Stability against breakup of charges (+2, +2, −1, −2, −1) of masses (∞, 10, 1.5, 1.5, 1) in a plane

Five point charges move in a continuous plane, with H = Σ pᵢ²/2mᵢ + Σᵢ<ⱼ qᵢqⱼ/rᵢⱼ and ħ = 1. Particles 1 to 5 have charges +2, +2, −1, −2, −1 and masses ∞, 10, 1.5, 1.5, 1. E is the bottom of the spectrum. Labels such as 13 name groups of particles. Is there a bound state, and by how much?

All bounds are rounded outwards (lower ones down, upper ones up), with T rounded up. Percentages come from the printed numbers and, except the first trial function's, are rounded down.

By the HVZ theorem the continuum starts at the lowest breakup into two fragments. A trial energy proves binding only against lower bounds on those. A fragment with no attraction counts as 0, and a pair with attraction −g/r and ν = 1/mᵢ + 1/mⱼ has −2g²/ν. Triples are bounded below by a verified local energy (Barta) or by their pairs, and quadruples by a splitting into triples. Upper bounds come from Gaussians or from their own breakups. Rounded outwards:
13: g = 2, ν = 2/3, energy −12
14: g = 4, ν = 2/3, energy −48
15: g = 2, ν = 1, energy −8
23: g = 2, ν = 23/30, energy [−10.435, −10.434]
24: g = 4, ν = 23/30, energy [−41.740, −41.739]
25: g = 2, ν = 1.1, energy [−7.273, −7.272]
123: [−12.024, −12.000], not shown to be below its pair 13
124: [−56.238, −55.650], at least 15% below its pair 14
125: [−8.017, −8.000], not shown to be below its pair 15
134: [−48.135, −48.000], not shown to be below its pair 14
135: [−15.333, −15.163], at least 26% below its pair 13
145: [−48.103, −48.000], not shown to be below its pair 14
234: [−41.816, −41.739], not shown to be below its pair 24
235: [−13.397, −13.337], at least 27% below its pair 23
245: [−41.805, −41.739], not shown to be below its pair 24
1234: [−80.985, −67.603]
1235: [−22.299, −19.272]
1245: [−71.061, −63.751]
1345: [−48.159, −48.000]
2345: [−41.882, −41.739]

The breakups are:
fragments | their charges | energy
1234 + 5 | +1, −1 | [−80.985, −67.603]
1245 + 3 | +1, −1 | [−71.061, −63.751]
235 + 14 | 0, 0 | [−61.397, −61.337]
145 + 23 | −1, +1 | [−58.538, −58.434]
135 + 24 | 0, 0 | [−57.073, −56.902]
124 + 35 | +2, −2 | [−56.238, −55.650]
134 + 25 | −1, +1 | [−55.408, −55.272]
245 + 13 | −1, +1 | [−53.805, −53.739]
234 + 15 | −1, +1 | [−49.816, −49.739]
1345 + 2 | −2, +2 | [−48.159, −48.000]
2345 + 1 | −2, +2 | [−41.882, −41.739]
1235 + 4 | +2, −2 | [−22.299, −19.272]
123 + 45 | +3, −3 | [−12.024, −12.000]
125 + 34 | +3, −3 | [−8.017, −8.000]
345 + 12 | −4, +4 | 0
The threshold is in [−80.985, −67.603]. If the lowest breakup has oppositely charged fragments, their 1/r tail binds them. So it's enough to get below the breakups whose fragments aren't oppositely charged, which lie at or above −61.397 (235 + 14). The fragments 1234 + 5 already do, so the system is bound whatever a trial function gives.

A first trial function is exp(−Σ aᵢⱼrᵢⱼ²), with a₁₃ = 0.12, a₁₄ = 56, a₁₅ = 0.074, a₂₃ = 9.9, a₂₄ = 0.29, a₂₅ = 1.9 and the rest zero. Its kinetic energy is Σaν ≈ (0.12 × 2/3 + 56 × 2/3 + 0.074 × 1 + 9.9 × 23/30 + 0.29 × 23/30 + 1.9 × 1.1) ≈ 47.4. Each ⟨1/r⟩ is √(2π/Ω), where Ω is the pair's resistance in a network of conductances aᵢⱼ: Ω₁₂ = 2.091, Ω₁₃ = 2.141, Ω₁₄ = 0.01782, Ω₁₅ = 2.444, Ω₂₃ = 0.1001, Ω₂₄ = 2.087, Ω₂₅ = 0.5095, Ω₃₄ = 2.137, Ω₃₅ = 0.6077, Ω₄₅ = 2.441. The potential energy is 4 × 1.733 − 2 × 1.713 − 4 × 18.78 − 2 × 1.603 − 2 × 7.923 − 4 × 1.735 − 2 × 3.512 + 2 × 1.715 + 3.215 + 2 × 1.604 ≈ −94.8. The total, about −47.4, is 41% short of −80.985.

Sums of such Gaussians, with every aᵢⱼ locally optimized as a random search adds terms, under a growing cap on their widths, give in ball arithmetic the upper bounds U. Margins are relative, and rounded down.
Gaussians | U | margin below −80.985 | below −67.603 (no proof) | seconds
1 | −47.5 | −41.4% | −29.8% | 0.09
4 | −58.6 | −27.7% | −13.4% | 0.4
12 | −67.3 | −16.9% | −0.449% | 1.3
35 | −70.115 | −13.5% | 3.71% | 3.1
100 | −70.872 | −12.5% | 4.83% | 7.4
300 | −71.049 | −12.3% | 5.09% | 28

The system is bound, as argued above. But U doesn't get below −80.985, so no least binding energy is proved. A separate splitting of H into triples gives E ≥ −89.48, so the binding energy is at most 21.9.

In the last trial state (⟨1/r⟩ is rounded so as to raise the energy, and ⟨r⟩ is uncertified):
pairs | qᵢqⱼ | ⟨1/r⟩ | ⟨r⟩ | ⟨r⟩ of the pair alone
12 | +4 | 8.8497 | 0.138 | –
13 | −2 | 9.6143 | 0.202 | 0.167
14 | −4 | 20.199 | 0.0994 | 0.0833
15 | −2 | 5.8181 | 0.346 | 0.250
23 | −2 | 9.2783 | 0.208 | 0.192
24 | −4 | 16.207 | 0.120 | 0.0958
25 | −2 | 5.7770 | 0.351 | 0.275
34 | +2 | 7.4672 | 0.225 | –
35 | +1 | 4.1265 | 0.415 | –
45 | +2 | 5.0213 | 0.361 | –
Its potential energy is thus V ≤ −142.09, and its kinetic energy is found to be T ≤ 65.349/m₂ + 14.895/m₃ + 74.233/m₄ + 5.0973/m₅. For other masses the same state, best dilated, gives E ≤ −V²/(4T). That proves binding if it's below each breakup whose fragments don't have opposite charges, since a 1/r tail binds any that do. For a fragment of three or more, lighter particles keep the lower bound, and ones f times as heavy at worst multiply it by f. For example:
change | T | E ≤ | those breakups ≥ | verdict
m₂ × 0.8 | 72.685 | −69.44 | −61.40 (14 + 235) | bound
m₂ × 1.25 | 69.744 | −72.37 | −64.75 (14 + 235) | bound
m₃ × 0.8 | 73.534 | −68.64 | −61.40 (14 + 235) | bound
m₃ × 1.25 | 69.065 | −73.08 | −64.75 (14 + 235) | bound
m₄ × 0.8 | 83.424 | −60.50 | −51.80 (14 + 235) | bound
m₄ × 1.25 | 61.154 | −82.53 | −73.40 (14 + 235) | bound
m₅ × 0.8 | 72.326 | −69.78 | −61.40 (14 + 235) | bound
m₅ × 1.25 | 70.032 | −72.07 | −64.75 (14 + 235) | bound